A ground-state mean from energy bounds: the transverse-field Ising model on a bow tie

Each site has a spin ½ with Pauli matrices X, Y, Z, and a string is a product of these. Enclose ⟨O⟩ in any ground state, for
  (a) H = −4Z₁Z₂ − 4Z₁Z₃ − 4Z₂Z₃ − 4Z₃Z₄ − 4Z₃Z₅ − 4Z₄Z₅ − X₁ − X₂ − X₃ − X₄ − X₅
    O = X₁ + X₂ + X₃ + X₄ + X₅
  (b) H = −3Z₁Z₂ − 3Z₁Z₃ − 3Z₂Z₃ − 3Z₃Z₄ − 3Z₃Z₅ − 3Z₄Z₅ − X₁ − X₂ − X₃ − X₄ − X₅
    O = Z₁Z₂ + Z₁Z₃ + Z₂Z₃ + Z₃Z₄ + Z₃Z₅ + Z₄Z₅

Bounds are rounded outwards (lower ones down, upper ones up). Percentages come from the rounded numbers as printed.

(a) For an upper bound, take the uniform mixture with Z₁Z₂ = Z₁Z₃ = Z₃Z₅ = Z₄Z₅ = 1. Only products of the fixed strings have nonzero means, so ⟨Z₂Z₃⟩ = ⟨Z₃Z₄⟩ = 1, ⟨X₁⟩ = ⟨X₂⟩ = ⟨X₃⟩ = ⟨X₄⟩ = ⟨X₅⟩ = 0. This gives ⟨H⟩ = −4 − 4 − 4 − 4 − 4 − 4 = −24.

If K = H + λO has ⟨K⟩ ≥ L in every state, then in a ground state λ⟨O⟩ is at least L minus the trial energy.

For λ = 1, K = −4Z₁Z₂ − 4Z₁Z₃ − 4Z₂Z₃ − 4Z₃Z₄ − 4Z₃Z₅ − 4Z₄Z₅. On any set of mutually anticommuting strings P, Σ⟨P⟩² ≤ 1, because the operator Σ⟨P⟩P has the mean Σ⟨P⟩² and squares to that same number. These inequalities can be added with weights. The weighted sets
  1 × {Z₁Z₂}
  1 × {Z₁Z₃}
  1 × {Z₂Z₃}
  1 × {Z₃Z₄}
  1 × {Z₃Z₅}
  1 × {Z₄Z₅}
add up to ⟨Z₁Z₂⟩² + ⟨Z₁Z₃⟩² + ⟨Z₂Z₃⟩² + ⟨Z₃Z₄⟩² + ⟨Z₃Z₅⟩² + ⟨Z₄Z₅⟩² ≤ 6. By Cauchy–Schwarz, with each squared coupling divided by its coefficient in that sum,
  ⟨K⟩² ≤ 6·(16 + 16 + 16 + 16 + 16 + 16) = 576,
so ⟨O⟩ ≥ (−√576 + 24) ≥ 0.000.

For λ = −1, K = −4Z₁Z₂ − 4Z₁Z₃ − 4Z₂Z₃ − 4Z₃Z₄ − 4Z₃Z₅ − 4Z₄Z₅ − 2X₁ − 2X₂ − 2X₃ − 2X₄ − 2X₅. The weighted sets
  3 × {Z₁Z₂, X₁}
  1 × {Z₁Z₂, X₂}
  2 × {Z₁Z₃, X₁}
  2 × {Z₁Z₃, X₃}
  4 × {Z₂Z₃, X₂}
  2 × {Z₃Z₄, X₃}
  2 × {Z₃Z₄, X₄}
  4 × {Z₃Z₅, X₅}
  3 × {Z₄Z₅, X₄}
  1 × {Z₄Z₅, X₅}
add up to 4⟨Z₁Z₂⟩² + 4⟨Z₁Z₃⟩² + 4⟨Z₂Z₃⟩² + 4⟨Z₃Z₄⟩² + 4⟨Z₃Z₅⟩² + 4⟨Z₄Z₅⟩² + 5⟨X₁⟩² + 5⟨X₂⟩² + 4⟨X₃⟩² + 5⟨X₄⟩² + 5⟨X₅⟩² ≤ 24. By Cauchy–Schwarz,
  ⟨K⟩² ≤ 24·(16/4 + 16/4 + 16/4 + 16/4 + 16/4 + 16/4 + 4/5 + 4/5 + 4/4 + 4/5 + 4/5) = 3384/5,
so ⟨O⟩ ≤ (√(3384/5) − 24) ≤ 2.016.

Hence 0.000 ≤ ⟨O⟩ ≤ 2.016, which is 20% of [−5, 5]. Numerically (uncertified) ⟨O⟩ ≈ 0.566.

(b) For an upper bound, take these blocks side by side (unnormalized, with Z = 1 on ↑):
  |↑↓⟩ + |↓↑⟩ + 7|↓↓⟩ on sites 1 and 2, with ⟨X₁⟩ = ⟨X₂⟩ = 14/51, ⟨Z₁⟩ = ⟨Z₂⟩ = −49/51, ⟨Z₁Z₂⟩ = 47/51
  |↓↑↓⟩ + |↓↓↑⟩ + 7|↓↓↓⟩ on sites 3, 4 and 5, with ⟨X₃⟩ = 0, ⟨Z₃⟩ = −1, ⟨X₄⟩ = ⟨X₅⟩ = 14/51, ⟨Z₃Z₄⟩ = ⟨Z₃Z₅⟩ = 49/51, ⟨Z₄Z₅⟩ = 47/51
A term's mean is the product of its parts' means in the blocks. This gives ⟨H⟩ = −3·(47/51) − 3·(−49/51)·(−1) − 3·(−49/51)·(−1) − 3·(49/51) − 3·(49/51) − 3·(47/51) − 14/51 − 14/51 − 14/51 − 14/51 = −926/51 ≤ −18.1568.

For λ = 3/2, K = −(3/2)Z₁Z₂ − (3/2)Z₁Z₃ − (3/2)Z₂Z₃ − (3/2)Z₃Z₄ − (3/2)Z₃Z₅ − (3/2)Z₄Z₅ − X₁ − X₂ − X₃ − X₄ − X₅. The weighted sets
  4 × {Z₁Z₂, X₁}
  1 × {Z₁Z₂, X₂}
  2 × {Z₁Z₃, X₁}
  3 × {Z₁Z₃, X₃}
  5 × {Z₂Z₃, X₂}
  3 × {Z₃Z₄, X₃}
  2 × {Z₃Z₄, X₄}
  5 × {Z₃Z₅, X₅}
  4 × {Z₄Z₅, X₄}
  1 × {Z₄Z₅, X₅}
add up to 5⟨Z₁Z₂⟩² + 5⟨Z₁Z₃⟩² + 5⟨Z₂Z₃⟩² + 5⟨Z₃Z₄⟩² + 5⟨Z₃Z₅⟩² + 5⟨Z₄Z₅⟩² + 6⟨X₁⟩² + 6⟨X₂⟩² + 6⟨X₃⟩² + 6⟨X₄⟩² + 6⟨X₅⟩² ≤ 30. By Cauchy–Schwarz,
  ⟨K⟩² ≤ 30·((9/4)/5 + (9/4)/5 + (9/4)/5 + (9/4)/5 + (9/4)/5 + (9/4)/5 + 1/6 + 1/6 + 1/6 + 1/6 + 1/6) = 106,
so ⟨O⟩ ≥ (−√106 + 18.1568)/(3/2) ≥ 5.240.

From above we keep the trivial ⟨O⟩ ≤ 6.

Hence 5.240 ≤ ⟨O⟩ ≤ 6.000, which is 6.3% of [−6, 6]. Numerically ⟨O⟩ ≈ 5.872.